Magnetization curves of an Ising model on the bcc lattice, with J₁, J₂, J₃, J₄ and J₆

The infinite bcc lattice consists of the integer points (x, y, z) with all three coordinates even or all odd, with metric R² = x² + y² + z². Each site has a spin σ = ±1, and H = Σ J σᵢσⱼ, counting each pair once, with couplings labelled by symmetry class.

class | R² | example | pairs per site
1 | 3 | (0,0,0) to (1,1,1) | 4
2 | 4 | (0,0,0) to (2,0,0) | 3
3 | 8 | (0,0,0) to (2,2,0) | 6
4 | 11 | (0,0,0) to (3,1,1) | 12
6 | 16 | (0,0,0) to (4,0,0) | 3

Bound the least energy per site E₀ at each magnetization M from 0 to 1, for (J₁, J₂, J₃, J₄, J₆) = (5, 3, −3, −1, −1), (8, 7, 1, 1, −4) and (3, 1, −2, 3, 3).

With spatial averages M = ⟨σ⟩ and C = ⟨σᵢσⱼ⟩, the energy per site is E = 4J₁C₁ + 3J₂C₂ + 6J₃C₃ + 12J₄C₄ + 3J₆C₆. An inequality that holds in every state of a small cluster can be averaged over all the cluster's symmetry images. That makes it a linear constraint on these moments in any configuration, periodic or not. Below, a, b, c, … are the values on a cluster's sites, in order, and brackets give the classes of their pairs. Coexisting domains of two structures attain the chord between their points (M, E). Kanamori's method proves a chord to be E₀ by writing E minus the chord as a sum of nonnegative terms.

For (5, 3, −3, −1, −1), E = 20C₁ + 9C₂ − 18C₃ − 12C₄ − 3C₆. A search of periodic cells suggests these structures, with moments (M, C₁, C₂, C₃, C₄, C₆):
I: σ = −1 only where x + y + z ≡ 0, 1 mod 4 (4-site cell, B32 order); (0, 0, −1, 1, 0, 1); E = −30
II: σ = −1 only where x + y + z ≡ 0 mod 4 (4-site cell, D0₃ order); (1/2, 0, 0, 1, 0, 1); E = −21
III: σ = +1 everywhere; (1, 1, 1, 1, 1, 1); E = −4

On the pair a (0,0,0), b (2,0,0) [in class 2], L₁ = ⟨(1−a)(1−b)⟩ = 1 − 2M + C₂ ≥ 0.
On the right triangle a (−2,0,0), b (0,2,0), c (1,1,1) [bc in class 1; ab in 3; ac in 4], ⟨(b+c−a)²⟩ = 3 + 2C₁ − 2C₃ − 2C₄ ≥ 1, as the sum is odd, so L₂ = 1 + C₁ − C₃ − C₄ ≥ 0.
On (0,0,0), (4,0,0), (1,1,1) [ac in 1; bc in 4; ab in 6], (a−b+c)² ≥ 1 gives L₃ = 1 + C₁ − C₄ − C₆ ≥ 0.
On the tetrahedron a (3,1,−1), b (0,0,0), c (0,2,0), d (3,1,1) [ad, bc in 2; ab, ac, bd, cd in 4], ⟨(a+b+c+d−1)²⟩ = 5 − 8M + 4C₂ + 8C₄ ≥ 1, so L₄ = 1 − 2M + C₂ + 2C₄ ≥ 0.
Chord I–II is exact, as E − (18M − 30) = 5L₁ + 18L₂ + 2L₃ + 4L₄ + (1 − C₆) ≥ 0.
On (0,0,0), (3,1,1) [in class 4], L₅ = ⟨(1−a)(1−b)⟩ = 1 − 2M + C₄ ≥ 0.
Chord II–III is exact, as E − (34M − 38) = 9L₁ + 18L₂ + 2L₃ + 8L₅ + (1 − C₆) ≥ 0.

So in a field, with energy E − hM, M = 0 for 0 < h < 18, M = 1/2 for 18 < h < 34 and M = 1 for h > 34. A linear program at fixed M also bounds E₀, starting from the range that the one-site moment leaves each term alone (Fréchet's inequalities). The table gives its bound at the M of I and II as larger clusters are admitted, and the worst gap there, relative to the 30 by which I beats a random arrangement with the same M, which has E = 0.

M | 0 | 1/2 | gap
each term alone (Fréchet) | −62 | −33 | 107%
plus L on ≤ 3 sites | −38 | −21 | 27%
plus L on ≤ 4 sites | −30 | −21 | 0

For (8, 7, 1, 1, −4), E = 32C₁ + 21C₂ + 6C₃ + 12C₄ − 12C₆. The candidates are:
IV: σ = −1 only where x ≡ 0 mod 2 (2-site cell, B2 order); (0, −1, 1, 1, −1, 1); E = −29
V: σ = −1 only at (0,0,0), (0,2,0), (0,0,2), with periods (2,2,2), (2,−2,2), (−2,2,2) (8-site cell); (1/4, −1/2, 1/2, 1/2, −1/2, 1); E = −41/2
II: M = 1/2, E = −6
VI: σ = −1 only at (0,0,0), with periods (2,2,2), (2,−2,2), (−2,2,2) (8-site cell); (3/4, 1/2, 1/2, 1/2, 1/2, 1); E = 47/2
III: M = 1, E = 59

On (0,0,0), (1,1,1) [in class 1], L₆ = ⟨(1−a)(1−b)⟩ = 1 − 2M + C₁ ≥ 0.
On a (−1,1,−1), b (1,1,−1), c (0,0,0), d (2,0,0), e (0,2,0), f (2,2,0), g (−1,1,1), k (1,1,1) [ac, ae, bc, bd, be, bf, cg, ck, dk, eg, ek, fk in 1; ab, ag, bk, cd, ce, df, ef, gk in 2; ak, bg, cf, de in 3; ad, af, dg, fg in 4], ⟨(a+b+c+d+e+f+g+k−1)²⟩ = 9 − 16M + 24C₁ + 16C₂ + 8C₃ + 8C₄ ≥ 1, so L₇ = 1 − 2M + 3C₁ + 2C₂ + C₃ + C₄ ≥ 0.
Chord IV–V is exact, as E − (34M − 29) = 12L₃ + 9L₄ + 2L₆ + 6L₇ ≥ 0.
On the sites of L₇, ⟨(a+b+c+d+e+f+g+k−3)²⟩ = 17 − 48M + 24C₁ + 16C₂ + 8C₃ + 8C₄ ≥ 1, so L₈ = 2 − 6M + 3C₁ + 2C₂ + C₃ + C₄ ≥ 0.
Chord V–II is exact, as E − (58M − 35) = 12L₃ + 9L₄ + 2L₆ + 6L₈ ≥ 0.
On the sites of L₇, ⟨(a+b+c+d+e+f+g+k−5)²⟩ = 33 − 80M + 24C₁ + 16C₂ + 8C₃ + 8C₄ ≥ 1, so L₉ = 4 − 10M + 3C₁ + 2C₂ + C₃ + C₄ ≥ 0.
Chord II–VI is exact, as E − (118M − 65) = 9L₁ + 12L₃ + 18L₅ + 2L₆ + 6L₉ ≥ 0.
On (0,0,0), (2,2,0) [in class 3], L₁₀ = ⟨(1−a)(1−b)⟩ = 1 − 2M + C₃ ≥ 0.
Chord VI–III is exact, as E − (142M − 83) = 21L₁ + 12L₃ + 24L₅ + 20L₆ + 6L₁₀ ≥ 0.
So M = 0 for 0 < h < 34, M = 1/4 for 34 < h < 58, M = 1/2 for 58 < h < 118, M = 3/4 for 118 < h < 142 and M = 1 for h > 142. At M = 0 the linear program's bound, with Fréchet's inequalities always kept, drops from −29 to −35 without L₇. No other single L matters there.

For (3, 1, −2, 3, 3), E = 12C₁ + 3C₂ − 12C₃ + 36C₄ + 9C₆. The candidates are:
IV: M = 0, E = −48
VII: σ = −1 only where x + y + z ≡ 0, 2 mod 6 (6-site cell); (1/3, −1/3, 1/3, 2/3, −1/3, 1/3); E = −20
VIII: σ = −1 only where x + y − z ≡ 0, 2 mod 8 (8-site cell); (1/2, 0, 1/2, 1/2, 0, 0); E = −9/2
IX: σ = −1 only where x + y + z ≡ 0 mod 6 (6-site cell); (2/3, 1/3, 1/3, 2/3, 1/3, 1/3); E = 12
III: M = 1, E = 48

On (−2,0,0), (2,0,0), (0,2,0) [ac, bc in 3; ab in 6], (a+b−c)² ≥ 1 gives L₁₁ = 1 − 2C₃ + C₆ ≥ 0.
On the tetrahedron a (0,0,0), b (4,0,0), c (1,−1,1), d (1,1,1) [ac, ad in 1; cd in 2; bc, bd in 4; ab in 6], ⟨(a+b+c+d−1)²⟩ = 5 − 8M + 4C₁ + 2C₂ + 4C₄ + 2C₆ ≥ 1, so L₁₂ = 2 − 4M + 2C₁ + C₂ + 2C₄ + C₆ ≥ 0.
Chord IV–VII is exact, as E − (84M − 48) = 30L₅ + 6L₆ + 6L₁₁ + 3L₁₂ ≥ 0.
On a (1,1,−1), b (0,0,0), c (2,0,0), d (0,2,0), e (2,2,0), f (1,1,1), g (1,1,3), add these lines, whose means follow the arrows:
  −5(b + c + d + e) − 8(a + f + g) → −44M
  2(ab + ac + ad + ae + bf + cf + df + ef) → 16C₁
  3(af + fg) + bc + bd + ce + de → 10C₂
  be + cd → 2C₃
  2(bg + cg + dg + eg) → 8C₄
  3ag → 3C₆
Over 2⁷ states the least sum is −17, so L₁₃ = 17 − 44M + 16C₁ + 10C₂ + 2C₃ + 8C₄ + 3C₆ ≥ 0.
On the tetrahedron a (0,0,0), b (4,0,0), c (1,−3,1), d (1,1,1) [ad in 1; ac, bd in 4; ab, cd in 6; bc in a further class 7, with R² = 19], ⟨(a+b+c+d−1)²⟩ = 5 − 8M + 2C₁ + 4C₄ + 4C₆ + 2C₇ ≥ 1, so 2 − 4M + C₁ + 2C₄ + 2C₆ + C₇ ≥ 0. On the tetrahedron a (0,−2,0), b (0,0,0), c (4,0,0), d (3,1,1) [cd in 1; ab in 2; bd in 4; bc in 6; ad in 7; ac in a further class 8, with R² = 20], ⟨(b+c+d−a−1)²⟩ = 5 − 4M + 2C₁ − 2C₂ + 2C₄ + 2C₆ − 2C₇ − 2C₈ ≥ 1, so 2 − 2M + C₁ − C₂ + C₄ + C₆ − C₇ − C₈ ≥ 0. On a (0,−2,0), b (2,0,0), c (4,0,0), d (0,2,0) [bc in 2; ab, bd in 3; ad in 6; ac, cd in 8], ⟨(a−b+c+d−1)²⟩ = 5 − 4M − 2C₂ − 4C₃ + 2C₆ + 4C₈ ≥ 1, so 2 − 2M − C₂ − 2C₃ + C₆ + 2C₈ ≥ 0. Adding these three with weights 2, 2 and 1 cancels C₇ and C₈ and leaves L₁₄ = 10 − 14M + 4C₁ − 3C₂ − 2C₃ + 6C₄ + 7C₆ ≥ 0.
Chord VII–VIII is not proved: E − (93M − 103/2) = (63/2)L₅ + 5L₆ + (49/8)L₁₁ + (3/8)L₁₃ + (1/4)L₁₄ ≥ 0 falls 1/2 short.
On (0,0,0), (4,0,0) [in class 6], L₁₅ = ⟨(1−a)(1−b)⟩ = 1 − 2M + C₆ ≥ 0.
On a (0,0,0), b (0,2,0), c (−1,1,1), d (1,1,1), e (3,1,1), f (0,0,2) [ac, ad, bc, bd, cf, df in 1; ab, af, cd, de in 2; bf in 3; ae, be, ef in 4; ce in 6], ⟨(a+b+c+d+e+f−3)²⟩ = 15 − 36M + 12C₁ + 8C₂ + 2C₃ + 6C₄ + 2C₆ ≥ 1, so L₁₆ = 7 − 18M + 6C₁ + 4C₂ + C₃ + 3C₄ + C₆ ≥ 0.
Chord VIII–IX is not proved: E − (99M − 163/3) = (101/3)L₅ + (22/3)L₆ + (19/3)L₁₁ + (1/6)L₁₃ + (11/6)L₁₅ + (1/3)L₁₆ ≥ 0 falls 1/3 short, at moments (5/9, 1/9, 1/3, 5/9, 1/9, 1/9) for which no structure was found.
Chord IX–III is exact, as E − (108M − 60) = 3L₁ + 36L₅ + 12L₆ + 6L₁₁ + 3L₁₅ ≥ 0.
So M = 0 for 0 < h < 84 and M = 1 for h > 108. This leaves out the structures next to an unproved chord. At M = 0 the linear program's bound drops from −48 to −246/5 without L₁₁ and −387/8 without L₁₂. No other single L matters there.

The searches whose results were kept took 0.3 s, with candidate clusters and inequalities already listed.